Weighted clusters for a compass-type model on the diamond-decorated body-centred cubic lattice, K = (1, 1)

Spins 1/2 with Pauli matrices σ = (X, Y, Z) sit on the infinite body-centred cubic lattice with every bond replaced by a bonded pair of sites, each joined to both its ends. Its 3D cell has nine sites (A, B1 to B8), and B1(0,0,1) is B1 shifted by (0,0,1) cells. Each cell's 20 bonds form two symmetry classes:
class 1, K₁ = 1: x-bonds A–B1(0,0,1), A–B2, A–B3(−1,0,0), A–B4(−1,0,0), A–B5(0,0,1), A–B6(0,1,0), A–B7(0,1,0), A–B8; y-bonds A–B1, A–B2(−1,−1,−1), A–B3, A–B4, A–B5, A–B6, A–B7, A–B8(−1,−1,−1) (making a connected net)
class 2, K₂ = 1: z-bonds B1–B5, B2–B8, B3–B4, B6–B7 (making dimers)
H = Σ K σᵞᵢσᵞⱼ counts each bond once. Here γ is the bond's own axis. Bound the ground-state energy per site, e.

Bounds are rounded outwards (lower ones down, upper ones up). Gaps and percentages come from the printed numbers.

Let k₁, k₂ be the means of ⟨σᵞσᵞ⟩ over each class. Then e = (16/9)k₁ + (4/9)k₂. A symmetry that permutes the bonds' axes permutes X, Y and Z with them, by a rotation that includes time reversal if the permutation is odd. A site's half of its bonds splits by axis into anticommuting sums, with norms (4, 4) at A and (0.5, 0.5, 0.5) at B1. Their squares add, so e ≥ −(1/9)√(4² + 4²) − (8/9)√(0.5² + 0.5² + 0.5²) ≥ −1.3984.

Any state bounds e from above. These repeat a unit along the given cell vectors, perhaps with commuting or disjoint gates on top, so that interval arithmetic can evaluate them on the infinite lattice.
optimized unit | repeated by | e ≤
nine unentangled spins | (1,0,0) (0,1,0) (0,0,1) | −0.8888
nine spins with 20 commuting gates exp(−iθSᶻSᶻ), one a bond, in local axes | (1,0,0) (0,1,0) (0,0,1) | −1.0653
one 16-site and one 11-site cluster | (1,1,3) (1,0,0) (0,1,0) | −1.0587
one 16-site and one 11-site cluster joined by three 4-site gates | (1,1,3) (1,0,0) (0,1,0) | −1.0741

For Anderson's cluster bound, spread one cell's total couplings, 16 for k₁ and 4 for k₂, over the matching terms in a cluster, to make an operator W. Averaged over its symmetry copies, ⟨W⟩ = 9e in the ground state, so e ≥ λ/9 for its lowest eigenvalue λ. The weights can be tuned, and other terms added with weights that cancel over equivalent places, since neither changes that average. These are six of 50 clusters tried with tuned weights, each the best trade-off of bound and simplicity in its size range, except V, picked as a weaker contrast:
I, a class-2 bond with its two neighbours: B1, B5, A, A(0,0,−1)
II, a triangle with three of its 15 neighbours and one further site: A, B1, B5, A(0,0,−1), B6(0,1,0), B7(0,1,0), A(0,1,0)
III, a triangle with five of its 15 neighbours and one further site: A, B1, B5, A(0,0,−1), B6(0,1,0), B7(0,1,0), A(0,1,0), B6, B7
IV, a class-2 bond with its two neighbours and six further sites: B1, B5, A, A(0,0,−1), B6(0,1,0), B6(0,0,−1), B7(0,1,0), B7(0,0,−1), A(0,1,0), A(0,−1,−1)
V, a triangle with seven of its 15 neighbours and one further site: A, B1, B5, A(0,0,−1), B6, B7, A(0,−1,0), B3, B4, B2(−1,−1,−1), B8(−1,−1,−1)
VI, a triangle with nine of its 15 neighbours and one further site: A, B1, B5, A(0,0,−1), B6(0,1,0), B7(0,1,0), A(0,1,0), B1(0,0,1), B5(0,0,1), B3, B4, B2(−1,−1,−1), B8(−1,−1,−1)

The table has certified lower bounds on e, with the number of free weights in brackets. The gap is from a row's best bound to the best trial state's energy, relative to that energy's magnitude, 1.0741.
cluster | sites | bonds by class | equal weights | tuned weights | added pair terms | added four-site terms | gap | seconds
I | 4 | 4+1 | −1.3334 | none free | none free | none free | 24% | <0.1
II | 7 | 8+2 | −1.2888 | −1.2677 (1) | −1.2349 (5) | −1.2349 (11) | 15% | 0.3
III | 9 | 10+3 | −1.3548 | −1.2677 (6) | −1.2095 (31) | not run | 13% | 1
IV | 10 | 12+3 | −1.2704 | −1.2527 (3) | −1.2323 (18) | not run | 15% | 0.6
V | 11 | 12+4 | −1.5000 | −1.3334 (3) | −1.3334 (18) | not run | 24% | 0.8
VI | 13 | 14+5 | −1.3502 | −1.2523 (8) | −1.1607 (51) | not run | 8.1% | 42
On VI, tuned weights close 35% of the gap from −1.3502 and added pair terms 33%. The 9 sites of III beat the 11 of V by 0.1239.

Number the sites of IV from 1 to 10. Each row's terms share its weight evenly.
for | terms | equal weight | mean in a ground state of that W | tuned weight
k₁ | 1–3, 1–4, 2–3, 2–4 | 16/3 | −0.586 | 7
k₁ | 3–5, 3–7, 4–6, 4–8 | 16/3 | −0.511 | 5.6
k₁ | 5–9, 6–10, 7–9, 8–10 | 16/3 | −0.737 | 3.4
k₂ | 1–2 | 4/3 | −0.453 | 1.5
k₂ | 5–7, 6–8 | 8/3 | −0.394 | 2.5
Equal weights let k₁ be −0.737 on 5–9 but −0.511 on the equivalent 3–5. Tuning gives these two terms the weights 0.85 and 1.4, and both means become −0.590 in a mixture of the tuned W's lowest states. With these rounded weights, interval Cholesky factorization proves W ≥ −11.2743, so e ≥ −1.2527.

That optimum still tells apart operators that the lattice makes equivalent. Added terms equalize the set below, the best of up to four tried, using two of the 15 further free weights.
added terms | mean beforehand | weight
X₁X₂, Y₁Y₂ | 0.729 | −0.2
X₅X₇, Y₆Y₈ | 0.761 | 3.6
X₆X₈, Y₅Y₇ | 0.698 | −3.4
The five earlier weights are now 8, 8, 0, 1.9, 2.1. With this rounding, W ≥ −11.0911, so e ≥ −1.2324, a gain of 0.0203. The table's −1.2323 comes from a separate certificate, with all 18 free weights tuned to seven decimals.

The best lower bound is the table's entry for VI with added pair terms, whose certificate isn't printed. So −1.1607 ≤ e ≤ −1.0741, which is 0.1853 to 0.2719 below the unentangled state's −0.8888.
uncertified mean | optimum of cluster VI | best trial state | difference × coefficient in e
k₁ | −0.5221 | −0.4768 | 0.0805
k₂ | −0.5230 | −0.5098 | 0.0059
The last column adds up to 0.0864, which differs from cluster VI's gap of 0.0866 owing to rounding.

Retuning cluster IV, without added terms, at other values of K₂ gives these bounds, beside its uncertified means:
K₂ | e ≥ | k₁ | k₂
0.25 | −1.1290 | −0.62 | −0.28
0.5 | −1.1634 | −0.61 | −0.34
0.75 | −1.2048 | −0.60 | −0.40
1.25 | −1.3066 | −0.58 | −0.51
1.5 | −1.3660 | −0.56 | −0.56
2 | −1.4993 | −0.52 | −0.64
Used as a trial state at another K₂, the original ground state has energy e + ((4/9)k₂)(K₂ − 1), which can't be below that row's bound. Since e ≤ −1.0741, K₂ = 2 gives k₂ ≥ (−1.4993 + 1.0741)/(4/9) ≥ −0.957 and K₂ = 0.25 gives k₂ ≤ (−1.1290 + 1.0741)/(−1/3) ≤ 0.165.